A donor and its image at an impenetrable interface

Let r₁ and r₂ be the distances from z = −0.25 and z = 0.25 on the axis. An electron is kept to z > 0, with ψ = 0 on the boundary and H = −½∇² − 0.5/r₁ − 1/r₂ (its own image is neglected), in effective atomic units. Enclose E, the lowest level with L_z = 0, in the 3D continuum.

Bounds are rounded outwards (lower ones down, upper ones up), as are the least and greatest ratios before they are added. Gaps come from the printed numbers.

Removing the wall and merging the charges gives E ≥ −9/8. Dropping the image and moving the wall up to the nucleus instead gives E ≤ −1/8.

With ξ, η = (r₁ ± r₂)/0.5 and ψ = f(ξ)g(η), 2r₁r₂(H − ε)ψ/ψ = α(ξ) + β(η), where
  αf = (1 − ξ²)f″ − 2ξf′ − (0.125εξ² + 0.75ξ)f,
  βg = (η² − 1)g″ + 2ηg′ + (0.125εη² − 0.25η)g.
For positive f and g that vanish at the wall, min α + min β ≥ 0 proves E ≥ ε, and max α + max β ≤ 0 proves E ≤ ε, since (H − ε)ψ/ψ then has one sign (Barta). Write ε = −p²/0.125. Put t = (ξ − 1)/(ξ + 1) in f and η = 1 − t in g, with derivatives in t from now on. The form f = e^(−pξ)(ξ + 1)^σ u(t), with σ = 0.375/p − 1, keeps α bounded. When a quotient's numerator and denominator are expanded in t^j(1 − t)^(n − j), it is a weighted mean of the ratios of their coefficients.

At p = 0.197:
  38809αu = −(38809t − 77618t² + 38809t³)u″ − (38809 − 38067.492t − 31323t²)u′ − (47375.865519 + 31684t)u,
  u = 11 + 6t,
  α = (−753988.520709 − 404374.241114t − 2166t²)/[38809(11 + 6t)],
  with ratios −753988.520709/426899 ≈ −1.7662, −1912351.282532/1086652 ≈ −1.7599, −1160528.761823/659753 ≈ −1.7590.
  βg = −(2t − t²)g″ − (2 − 2t)g′ − (0.288809 − 0.327618t + 0.038809t²)g, and a finite β needs g″(1) = 0,
  g = (1 − t)(90 − 3t + t³) = 90 − 93t + 3t² + t³ − t⁴,
  β = (160.00719 + 6.352047t − 28.475664t² + 19.827618t³ + 0.327618t⁴ − 0.038809t⁵)/(90 − 3t + t³),
  with ratios 160.00719/90 ≈ 1.7779, 806.387997/447 ≈ 1.8040, 1597.004424/888 ≈ 1.7984, 1572.584808/883 ≈ 1.7810, 780/440 ≈ 1.7727, 158/88 ≈ 1.7955.
Since −1.767 + 1.772 > 0, E ≥ −0.31048.

At p = 0.194:
  9409αu = −(9409t − 18818t² + 9409t³)u″ − (9409 − 8562.384t − 8148t²)u′ − (11830.440876 + 8190.25t)u,
  u = 5 + 3t,
  α = (−87379.20438 − 50755.420628t − 126.75t²)/[9409(5 + 3t)],
  with ratios −87379.20438/47045 ≈ −1.8574, −225513.829388/122317 ≈ −1.8437, −138261.375008/75272 ≈ −1.8368.
  βg = −(2t − t²)g″ − (2 − 2t)g′ − (0.287636 − 0.325272t + 0.037636t²)g,
  g = (1 − t)(33 − 2t + t²) = 33 − 35t + 3t² − t³,
  β = (60.508012 − 12.690752t + 9.819832t² + 0.400544t³ − 0.037636t⁴)/(33 − 2t + t²),
  with ratios 60.508012/33 ≈ 1.8336, 229.341296/130 ≈ 1.7642, 334.795648/193 ≈ 1.7347, 224/128 ≈ 1.7500, 58/32 ≈ 1.8125.
Since −1.836 + 1.834 < 0, E ≤ −0.30108.

Polynomials fitted to flatten α and β do better, and are checked exactly. Numerical solutions guide the fits and each ε. The ranges are taken at ε ≈ E, and gaps are relative to the free level's binding 1/2 for charge 1.
degree | range of α | range of β | lower | upper | relative gap | seconds
2 | 6.7e-5 | 0.29 | −0.319 | −0.282 | 0.074 | 0.1
3 | 7.3e-6 | 0.062 | −0.3100 | −0.3024 | 0.015 | 0.1
4 | 1.4e-6 | 0.015 | −0.3080 | −0.3060 | 0.0040 | 0.1
6 | 8.8e-8 | 5.7e-4 | −0.307076 | −0.307007 | 1.4e-4 | 0.1
8 | 8.1e-9 | 2.1e-5 | −0.3070439 | −0.3070414 | 5.0e-6 | 0.1
11 | 3.8e-10 | 1.3e-7 | −0.307042675 | −0.307042658 | 3.4e-8 | 0.2
α and β approach the separation constants −1.789 and 1.789 (uncertified).

Varying the nucleus's z:
nucleus's z | lower | upper
0.175 | −0.29732 | −0.29731
0.225 | −0.30358 | −0.30357
0.25 | −0.30705 | −0.30704
0.35 | −0.32334 | −0.32333